Testing a trial state with one node for a quadratic-plus-quartic potential in three dimensions

(a) A particle in three dimensions has H = −∇² + V with V = r⁴/2 + r² (ħ²/2m = 1). E₀ < E₁ < … are its levels with angular momentum ℓ = 3. Writing ψ = r³Yf(r), with Y a spherical harmonic, makes f a radial function in 9 dimensions, with ∇²f = f″ + 8f′/r and weight r⁸. The state f = (r − 4/3)φ with φ = e^(−3r) has as many nodes as the eigenfunction of E₁, and mean energy C. Prove or refute the claim E₁ ≤ C.
(b) As in (a), with V = r⁴/2 + 2r² and f = (r − 5/4)φ.

Bounds are rounded outwards (lower ones down, upper ones up), and C is rounded towards E₁. Gaps and percentages come from the rounded numbers as printed.

(a) The variational principle covers the trial state only if it is orthogonal to the exact lowest state. Here f′/φ = 5 − 3r. Averaging over the normalized φ², ⟨rⁿ⁺¹⟩/⟨rⁿ⟩ = (n + 9)/6, so ⟨r⟩ = 3/2, ⟨r²⟩ = 5/2, ⟨r³⟩ = 55/12, ⟨r⁴⟩ = 55/6, ⟨r⁵⟩ = 715/36 and ⟨r⁶⟩ = 5005/108. Then
  norm = ⟨r² − 8r/3 + 16/9⟩ = 5/2 − 4 + 16/9 = 5/18
  kinetic = ⟨9r² − 30r + 25⟩ = 45/2 − 45 + 25 = 5/2
  potential = ⟨r⁶/2 − 4r⁵/3 + 17r⁴/9 − 8r³/3 + 16r²/9⟩ = 5005/216 − 715/27 + 935/54 − 110/9 + 40/9 = 1345/216
so C = (5/2 + 1345/216)/(5/18) = 377/12 > 31.41.

The harmonic potential V₀ = 4r² has levels eₙ = 2(4n + 9). Since
  V − V₀ + 9/2 = r⁴/2 − 3r² + 9/2 = (1/2)(r² − 3)² ≥ 0
min–max gives E₁ ≥ 26 − 9/2 = 43/2.

A second Ritz value is always an upper bound. Take φ = r e^(−5r²/4) and the orthogonal χ = (r² − 11/5)φ. Matrix elements are taken as (g, Hh) = ∫(g′h′ + Vgh). Averaging over the normalized φ², ⟨rⁿ⁺²⟩/⟨rⁿ⟩ = (n + 11)/5, so ⟨1/r²⟩ = 5/9, ⟨r²⟩ = 11/5, ⟨r⁴⟩ = 143/25, ⟨r⁶⟩ = 429/25 and ⟨r⁸⟩ = 7293/125. Then
  (φ, Hφ) = ⟨r⁴/2 + 29r²/4 − 5 + 1/r²⟩ = 143/50 + 319/20 − 5 + 5/9 = 12929/900
  (φ, Hχ) = ⟨r⁶/2 + 123r⁴/20 − 519r²/20 + 14 − 11/(5r²)⟩ = 429/50 + 17589/500 − 5709/100 + 14 − 11/9 = −1247/2250
  (χ, Hχ) = ⟨r⁸/2 + 101r⁶/20 − 1112r⁴/25 + 8809r²/100 − 187/5 + 121/(25r²)⟩ = 7293/250 + 43329/500 − 159016/625 + 96899/500 − 187/5 + 121/45 = 230527/11250
  ‖χ‖² = ⟨r⁴ − 22r²/5 + 121/25⟩ = 143/25 − 242/25 + 121/25 = 22/25
The Ritz values solve (E − 12929/900)(E − 20957/900) = 1555009/4455000, so E₀ ≤ 16943/900 − √((223/50)² + 1555009/4455000) < 14.33 and E₁ ≤ 16943/900 + √((223/50)² + 1555009/4455000) < 23.33. That is less than C, so the claim is true here.

So 21.50 ≤ E₁ ≤ 23.33, a gap of 20% of the spacing E₁ − E₀ (8.94). Numerically (uncertified) E₁ ≈ 23.233. On the same scale the lower bound misses it by 19%, and the upper by 1.1%.

(b) Here f′/φ = 19/4 − 3r. Averaging over the normalized φ², ⟨rⁿ⁺¹⟩/⟨rⁿ⟩ = (n + 9)/6, so ⟨r⟩ = 3/2, ⟨r²⟩ = 5/2, ⟨r³⟩ = 55/12, ⟨r⁴⟩ = 55/6, ⟨r⁵⟩ = 715/36 and ⟨r⁶⟩ = 5005/108. Then
  norm = ⟨r² − 5r/2 + 25/16⟩ = 5/2 − 15/4 + 25/16 = 5/16
  kinetic = ⟨9r² − 57r/2 + 361/16⟩ = 45/2 − 171/4 + 361/16 = 37/16
  potential = ⟨r⁶/2 − 5r⁵/4 + 89r⁴/32 − 5r³ + 25r²/8⟩ = 5005/216 − 3575/144 + 4895/192 − 275/12 + 125/16 = 15095/1728
so C = (37/16 + 15095/1728)/(5/16) = 19091/540 > 35.353.

Let ξ = P exp(−∫W dr) have one node. States that vanish at ξ's node form a subspace of codimension one, on which Barta's argument works on each side, so E₁ ≥ inf U with U = Hξ/ξ = V + div W − W² + (2WP′ − ∇²P)/P and div W = W′ + 8W/r. W is chosen to cancel the pole, and primes mean d/dr. Take P = r² − 2 and W = 9r/4. Then
  2WP′ − ∇²P = 9r² − 18 = 9(r² − 2)
  V + div W − W² = r⁴/2 − 49r²/16 + 81/4
  U = r⁴/2 − 49r²/16 + 117/4
  U − 49/2 = r⁴/2 − 49r²/16 + 19/4 = (1/2)(r² − 49/16)² + 31/512 ≥ 0
so E₁ ≥ 49/2 = 24.5.

Take φ = √r·e^(−5r²/4) and the orthogonal χ = (r² − 2)φ. Averaging over the normalized φ², ⟨rⁿ⁺²⟩/⟨rⁿ⟩ = (n + 10)/5, so ⟨1/r²⟩ = 5/8, ⟨r²⟩ = 2, ⟨r⁴⟩ = 24/5, ⟨r⁶⟩ = 336/25 and ⟨r⁸⟩ = 5376/125. Then
  (φ, Hφ) = ⟨r⁴/2 + 33r²/4 − 5/2 + 1/(4r²)⟩ = 12/5 + 33/2 − 5/2 + 5/32 = 2649/160
  (φ, Hχ) = ⟨r⁶/2 + 29r⁴/4 − 24r² + 25/4 − 1/(2r²)⟩ = 168/25 + 174/5 − 48 + 25/4 − 5/16 = −217/400
  (χ, Hχ) = ⟨r⁸/2 + 25r⁶/4 − 87r⁴/2 + 277r²/4 − 15 + 1/r²⟩ = 2688/125 + 84 − 1044/5 + 277/2 − 15 + 5/8 = 20829/1000
  ‖χ‖² = ⟨r⁴ − 4r² + 4⟩ = 24/5 − 8 + 4 = 4/5
The Ritz values solve (E − 2649/160)(E − 20829/800) = 47089/128000, so E₀ ≤ 17037/800 − √((237/50)² + 47089/128000) < 16.518 and E₁ ≤ 17037/800 + √((237/50)² + 47089/128000) < 26.075. That is less than C, so the claim is true here.

So 24.500 ≤ E₁ ≤ 26.075, a gap of 17% of the spacing E₁ − E₀ (9.53). Numerically (uncertified) E₁ ≈ 26.0417. On the same scale the lower bound misses it by 16%, and the upper by 0.35%.